Proving the ground-state spin of a dimer of face-sharing t₂g ions with eight electrons as the crystal field varies

The cluster has six orbitals and eight electrons, with model parameters in eV:
- ion A: orbitals a, e and e′ at ε = 0; U = 3, J = 0.7
- ion B: orbitals a, e and e′ at ε = −2; U = 3, J = 0.7
Each atom has Σ εᵢnᵢ + U Σ nᵢ↑nᵢ↓, plus Kanamori's (U − 5J/2)nᵢnⱼ − 2J Sᵢ·Sⱼ + J(c†ᵢ↑c†ᵢ↓cⱼ↓cⱼ↑ + h.c.) for each pair of its orbitals. The hopping −t Σσ (c†ᵢσ cⱼσ + h.c.) has t = 1 for A(a)–B(a); t = −0.25 for A(e)–B(e) and A(e′)–B(e′).

Let H(λ) be this Hamiltonian with λ eV added to the levels of A(a) and B(a). E(S) is the finite model's lowest energy with eight electrons and total spin S. Which spin is lowest at each point of 2 ≤ λ ≤ 5?

Lower bounds are rounded down, intervals where the spin is proved are rounded inwards, and those that contain a crossing outwards. Percentages come from the printed intervals.

Values on a grid prove nothing in between, but each E is a minimum of functions linear in λ, and so is concave. It therefore lies above the chord through any two lower bounds, between their points, and below the straight line ⟨H(λ)⟩ of any one trial state, whose slope is that state's occupation of the raised orbitals. The lower bounds below come from verified Cholesky factorizations (the numbers of multiplets are 105 for S = 0 and 105 for S = 1; 0.09 s in all), and the lines from the lowest state at each point, rounded upwards.

λ | E(0) ≥ | line above E(0) | E(1) ≥ | line above E(1) | other spins ≥
2 | 12.7751 | 8.7662 + 2.0046λ | 11.9084 | 7.9035 + 2.0026λ | 12.5936
3 | 13.6952 | 13.383 + 0.1042λ | 13.5327 | 10.4555 + 1.0258λ | 14.5936
3.175 | 13.7122 | 13.4251 + 0.0905λ | 13.7120 | 10.4626 + 1.0235λ | 14.9436
5 | 13.8146 | 13.6367 + 0.0356λ | 15.5660 | 10.5123 + 1.0108λ | 18.5936

The lines above E(1) from λ = 2 and 3 meet at λ ≈ 2.6126, at a height of 13.1355. The nearest rival chord, under E(0), is at 13.3388 there and clears both ends too, so S = 1 on that whole interval. Between λ = 5 and 3.175, the chord under E(1) minus the line 13.6367 + 0.0356λ above E(0) goes from 1.7513 to −0.03773, which gives S = 0 from 5 down to 3.214. The points were chosen one at a time, each near the middle of a long stretch that was still open. Using every interval's chords and the lines from its two ends, they decide this much:

point added | proved | share of the range left open
2 and 5 | S = 1 on (2, 2.52); S = 0 on (3.53, 5) | 34%
3 | S = 1 on (2, 3.167); S = 0 on (3.179, 5) | 0.40%
3.175 | S = 1 on (2, 3.17498); S = 0 on (3.17548, 5) | 0.017%

The triplet and the singlet cross somewhere in 3.17498 ≤ λ ≤ 3.17548. At λ = 3.175 their lines' slopes are 1.0235 and 0.0905, so raising λ favours the singlet.